Blume–Emery–Griffiths model on the honeycomb lattice, with J₁, J₃, K₁, h and D

The infinite honeycomb lattice consists of the integer points (x, y) with x − y not divisible by 3, with metric R² = x² + xy + y². Each site has a spin S = 0 or ±1, and H = Σ J SᵢSⱼ + Σ K Sᵢ²Sⱼ² + Σ D Sᵢ² − Σ h Sᵢ, counting each pair once, with couplings labelled by symmetry class.

class | R² | example | pairs per site
1 | 1 | (1,0) to (0,1) | 3/2
3 | 4 | (−1,0) to (1,0) | 3/2

Bound the ground-state energy per site, E₀, for (J₁, J₃, K₁, h, D) = (−3, 1, 2, 4, 4), (8, −3, 7, 1, 3), (3, −1, 2, 4, 3) and (−8, 3, 6, 3, 5).

With spatial averages M = ⟨S⟩, Q = ⟨S²⟩, C = ⟨SᵢSⱼ⟩ and X = ⟨Sᵢ²Sⱼ²⟩, the energy per site is E = (3/2)J₁C₁ + (3/2)J₃C₃ + (3/2)K₁X₁ − hM + DQ. An inequality that holds in every state of a small cluster can be averaged over all the cluster's symmetry images. That makes it a linear constraint on these moments in any configuration, periodic or not. Below, a, b, c, … are the values on a cluster's sites, in order, and brackets give the classes of their pairs. Each step adds a constraint that the last optimum violates, and minimizes E again. The steps were picked from a wider search, with the final certificate known.

For (−3, 1, 2, 4, 4), E = −4M + 4Q − (9/2)C₁ + (3/2)C₃ + 3X₁. Term by term, E ≥ −10 at the moments (M, Q, C₁, C₃, X₁) = (1, 0, 1, −1, 0).
On the site a (1,0), the integer N = a has ⟨N⟩ = M and ⟨N²⟩ = Q, so N(N−1) ≥ 0 gives L₁ = −M + Q ≥ 0. It was −1 at the last optimum; now linear programming gives E ≥ −6 at (1, 1, 1, −1, 0).
On (−1,0), (1,0) [in class 3], (a+b)(a+b−1) ≥ 0 gives L₂ = −M + Q + C₃ ≥ 0. It was −1; now E ≥ −9/2 at (1, 1, 1, 0, 0).
On the sites of L₂, (a+b−1)(a+b−2) ≥ 0 gives L₃ = 1 − 3M + Q + C₃ ≥ 0. It was −1, but (1/2, 1/2, 1, 0, 0) still reaches −9/2.
On (1,0), (0,1) [in class 1], (b−a)(b−a−1) ≥ 0 gives L₄ = Q − C₁ ≥ 0. It was −1/2; now E ≥ −13/4 at (1/2, 1, 1, −1/2, 0).
On the sites of L₄, −ab + a²b² ≥ 0 in all 3² states, so L₅ = −C₁ + X₁ ≥ 0. It was −1; now E ≥ −3/4 at (1/2, 1/2, 1/2, 0, 1/2).
On the 4-site cluster a (1,0), b (2,0), c (0,1), d (1,2) [ab, ac in class 1; bc, bd, cd in a further class 2, with R² = 3; ad in 3], N = 3a−2b−2c+d has ⟨N⟩ = 0 and ⟨N²⟩ = 18Q − 24C₁ + 6C₃, so N(N−1) ≥ 0 gives L₆ = 3Q − 4C₁ + C₃ ≥ 0. It was −1/2; now E ≥ −9/16 at (1/2, 1/2, 3/8, 0, 3/8).
On a (0,−1), b (1,0), c (2,0), d (−1,1), e (0,1) [bc, be, de in 1; ab, ad, bd, ce in 2; ae in 3; ac, cd in a further class 4, with R² = 7], N = a−b+c−d+e has ⟨N⟩ = M and ⟨N²⟩ = 5Q − 6C₁ + 2C₃, so N(N−1) ≥ 0 gives L₇ = −M + 5Q − 6C₁ + 2C₃ ≥ 0. It was −1/4; now E ≥ −1/2 at (1/2, 1/2, 1/3, 0, 1/3).
The certificate is E + 1/2 = (7/4)L₁ + (1/2)L₂ + (1/2)L₃ + 3L₅ + (1/4)L₇, in which no term is negative. From above, a search of periodic cells suggests S = +1 where x − y ≡ 1, 2 mod 6; otherwise S = 0 (4-site cell). Per cell SᵢSⱼ sums to 2 over 6 and 0 over 6 pairs, which matches the optimum, so E₀ = −1/2.
Relative to the ordering energy (a uniformly random configuration’s energy minus this one’s), 4 + 1/2 = 9/2, the gap went 211%, 122%, 89%, 89%, 61%, 5.6%, 1.4%, 0, and dropping one constraint reopens it to 17% (L₁), 5.6% (L₂), 11% (L₃), 56% (L₅) or 1.4% (L₇). For general couplings the multipliers are (3J₁ − 6J₃ + 3K₁ + 4D)/4 on L₁, (2J₁ + 3J₃ + 2K₁ − h + D)/2 on L₂, (h − J₁ − K₁ − D)/2 on L₃, 3K₁/2 on L₅ and (−J₁ − K₁)/4 on L₇. Varying h alone, the proof holds for 3 ≤ h ≤ 5. Below 3 the structure is beaten by S = 0 everywhere, with moments (0, 0, 0, 0, 0). Above 5 it is beaten by S = +1 everywhere, with moments (1, 1, 1, 1, 1).

For (8, −3, 7, 1, 3), E = −M + 3Q + 12C₁ − (9/2)C₃ + (21/2)X₁. With L₁ to L₇, E ≥ −33/2 at (0, 0, −1, 1, 0).
On the sites of L₂, (a−b)(a−b−1) ≥ 0 gives L₈ = Q − C₃ ≥ 0. It was −1; now E ≥ −29/2 at (1, 1, −1, 1, 0).
On the sites of L₄, (a+b)(a+b−1) ≥ 0 gives L₉ = −M + Q + C₁ ≥ 0. It was −1; now E ≥ −27/2 at (0, 1, −1, 1, 0).
On the sites of L₄, ab + a²b² ≥ 0 in all 3² states, so L₁₀ = C₁ + X₁ ≥ 0. It was −1; now E ≥ −3 at (0, 1, −1, 1, 1).
On a (1,0), b (2,0), c (−1,1), d (0,1), e (0,2), add these lines, whose means follow the arrows:
  3(b² + e²) − 3(a² + d²) → 0
  5de + 3(ab + cd) + 2ad → 13C₁
  −9be → −9C₃
  3(a²b² + a²d² + d²e²) + c²d² → 10X₁
  2(ac + ce) − ae − 3bd → 0, in class 2
Over 3⁵ states the least sum is −5, so L₁₁ = 5 + 13C₁ − 9C₃ + 10X₁ ≥ 0. It was −7; now E ≥ −25/18 at (5/9, 5/9, 0, 5/9, 0).
On a (1,0), b (2,0), c (0,1), d (0,2) [ab, ac, cd in 1; bd in 3], −a² − c² − bd + a²b² + a²c² + c²d² ≥ −1 in all 3⁴ states, so L₁₂ = 1 − 2Q − C₃ + 3X₁ ≥ 0. It was −2/3; now E ≥ −4/3 at (1/3, 1/2, −1/6, 1/2, 1/6).
On the sites of L₁₁, add:
  −(a + c + d + e) → −4M
  7e² + 6b² + a² + c² + d² → 16Q
  6ab + 2(ad + cd + de) → 12C₁
  −12be → −12C₃
  2(ac + ce) − 4ae → 0, in class 2
Over 3⁵ states the least sum is 0, so L₁₃ = −M + 4Q + 3C₁ − 3C₃ ≥ 0. It was −1/3; now E ≥ −1 at (0, 1/2, −1/6, 1/2, 1/6).
The certificate is E + 1 = (1/6)L₈ + (95/12)L₁₀ + (1/12)L₁₁ + (7/12)L₁₂ + L₁₃. Take S = −1 at (0,1), (2,1); S = +1 at (2,0), (0,2); otherwise S = 0, with periods (2,2), (−2,4) (8-site 2×2 cell). Per cell SᵢSⱼ sums to −2 over 12 and 6 over 12 pairs, which matches the optimum, so E₀ = −1.
Relative to the ordering energy, 20/3 + 1 = 23/3, the gap went 202%, 176%, 163%, 26%, 5.1%, 4.3%, 0, and dropping one constraint reopens it to 0.72% (L₈), 78% (L₁₀), 6.5% (L₁₁), 5.1% (L₁₂) or 4.3% (L₁₃). As M = (7/3)L₈ + (5/6)L₁₀ + (1/6)L₁₁ − (5/6)L₁₂ − L₁₃, any configuration within ε of E₀ has −(10/7)ε ≤ M ≤ 14ε.

For (3, −1, 2, 4, 3), E = −4M + 3Q + (9/2)C₁ − (3/2)C₃ + 3X₁. With L₁ to L₁₃, E ≥ −5/6 at (1/3, 1/3, 0, 1/3, 0).
On the sites of L₁₁, add:
  −(b + e) − 2a − 3c → −7M
  3(b² + e²) + c² − 2d² → 5Q
  3ab + 2de → 5C₁
  −6be → −6C₃
  2(a²d² + c²d² + d²e²) + a²b² → 7X₁
  2(ac + ce) − 2(ae + bd) → 0, in class 2
Over 3⁵ states the least sum is −2, so L₁₄ = 2 − 7M + 5Q + 5C₁ − 6C₃ + 7X₁ ≥ 0. It was −2/3; now E ≥ −43/58 at (11/29, 17/29, −6/29, 13/29, 6/29).
On the sites of L₆, N = 3a+2b+2c−d has ⟨N⟩ = 6M and ⟨N²⟩ = 18Q + 24C₁ − 6C₃, so (N−2)(N−3) ≥ 0 gives L₁₅ = 1 − 5M + 3Q + 4C₁ − C₃ ≥ 0. It was −12/29; now E ≥ −7/10 at (2/5, 2/5, 0, 1/5, 0).
On the centred triangle a (−1,0), b (2,0), c (0,1), d (−1,3) [ac, bc, cd in 2; ab, ad, bd in a further class 5, with R² = 9], N = a+b−c+d has ⟨N⟩ = 2M and ⟨N²⟩ = 4Q − 6C₂ + 6C₅, so N(N−1) ≥ 0 gives −M + 2Q − 3C₂ + 3C₅ ≥ 0. On a (1,−1), b (−1,0), c (1,0), d (2,0), e (0,1) [ac, cd, ce in 1; ab, ad, ae, be, de in 2; bc in 3; bd in 5], N = a−b+2c+d+e has ⟨N⟩ = 4M and ⟨N²⟩ = 8Q + 12C₁ − 4C₃ + 2C₂ − 2C₅, so (N−1)(N−2) ≥ 0 gives 1 − 6M + 4Q + 6C₁ − 2C₃ + C₂ − C₅ ≥ 0. Adding these two with weights 1 and 3 cancels C₂ and C₅ and leaves L₁₆ = 3 − 19M + 14Q + 18C₁ − 6C₃ ≥ 0. It was −1/5; now E ≥ −2/3 at (1/3, 1/3, 0, 2/9, 0).
The certificate is E + 2/3 = (1/4)L₁ + (13/12)L₁₀ + (1/12)L₁₄ + (1/6)L₁₆ + (4/3)X₁. Take S = +1 at (0,−1), (5,0), (0,1), (2,1), (1,3), (1,5); otherwise S = 0, with periods (3,3), (−3,6) (18-site 3×3 cell). Per cell SᵢSⱼ sums to 0 over 27 and 6 over 27 pairs, which matches the optimum, so E₀ = −2/3.
Relative to the ordering energy, 10/3 + 2/3 = 4, the gap went 4.2%, 1.9%, 0.83%, 0, and dropping one constraint reopens it to 4.1% (L₁₀), 0.66% (L₁₄) or 0.83% (L₁₆). Dropping just L₁ costs nothing. The simpler choice of S = +1 at (0,1), (2,1); otherwise S = 0, with periods (2,2), (−2,4) (8-site 2×2 cell) has moments (1/4, 1/4, 0, 1/4, 0), so the certificate's nonzero term is L₁₆ = 1/4, and it lies (1/6)·(1/4) = 1/24 above the lower bound.

For (−8, 3, 6, 3, 5), E = −3M + 5Q − 12C₁ + (9/2)C₃ + 9X₁. With L₁ to L₁₆, E ≥ −1 at (0, 1, 1/2, −1, 1/2).
On the sites of L₁₁, add:
  3(b² + e²) − 3(a² + d²) → 0
  −2ad − 3(ab + cd) − 5de → −13C₁
  9be → 9C₃
  3(a²b² + a²d² + d²e²) + c²d² → 10X₁
  2(ac + ce) − ae − 3bd → 0, in class 2
Over 3⁵ states the least sum is −5, so L₁₇ = 5 − 13C₁ + 9C₃ + 10X₁ ≥ 0. It was −11/2; now E ≥ −10/21 at (0, 10/21, 5/21, −10/21, 5/21).
On the rectangle a (0,−1), b (−1,0), c (1,0), d (0,1) [ab, cd in 1; ac, bd in 2; ad, bc in 3], N = b+c−a−d has ⟨N⟩ = 0 and ⟨N²⟩ = 4Q − 4C₁ + 4C₃ − 4C₂, so N(N−1) ≥ 0 gives Q − C₁ + C₃ − C₂ ≥ 0. On the sites of L₇, N = a−b+c−d+2e has ⟨N⟩ = 2M and ⟨N²⟩ = 8Q − 10C₁ + 4C₃ + 2C₂, so N(N−1) ≥ 0 gives −M + 4Q − 5C₁ + 2C₃ + C₂ ≥ 0. Adding these two cancels C₂ and leaves L₁₈ = −M + 5Q − 6C₁ + 3C₃ ≥ 0. It was −10/21; now E ≥ −5/18 at (−5/18, 5/18, 0, −5/9, 0).
On the sites of L₂, (a+b)(a+b+1) ≥ 0 gives L₁₉ = M + Q + C₃ ≥ 0. It was −5/9; now E ≥ −1/4 at (0, 1/2, 1/6, −1/2, 1/6).
The certificate is E + 1/4 = (103/40)L₂ + (17/2)L₅ + (1/20)L₁₇ + (19/40)L₁₈ + (1/20)L₁₉. Take S = −1 at (1,0), (0,1); S = +1 at (2,1), (1,2); otherwise S = 0, with periods (2,2), (−2,4) (8-site 2×2 cell). Per cell SᵢSⱼ sums to 2 over 12 and −6 over 12 pairs, which matches the optimum, so E₀ = −1/4.
Relative to the ordering energy, 22/3 + 1/4 = 91/12, the gap went 9.9%, 3.0%, 0.37%, 0, and dropping one constraint reopens it to 15% (L₂), 37% (L₅), 3.3% (L₁₇), 3.0% (L₁₈) or 0.37% (L₁₉). For general couplings the multipliers are (27J₁ + 9J₃ + 27K₁ + 20h + 14D)/40 on L₂, (J₁ − 3J₃ + 4K₁ + 2D)/2 on L₅, (3J₃ − J₁ − K₁ − 2D)/20 on L₁₇, (2D − 9J₁ − 3J₃ − 9K₁)/40 on L₁₈ and (9J₁ + 3J₃ + 9K₁ − 10h + 8D)/20 on L₁₉. Varying h alone, the proof holds for −43/20 ≤ h ≤ 31/10.

The searches whose results were kept took 1 s.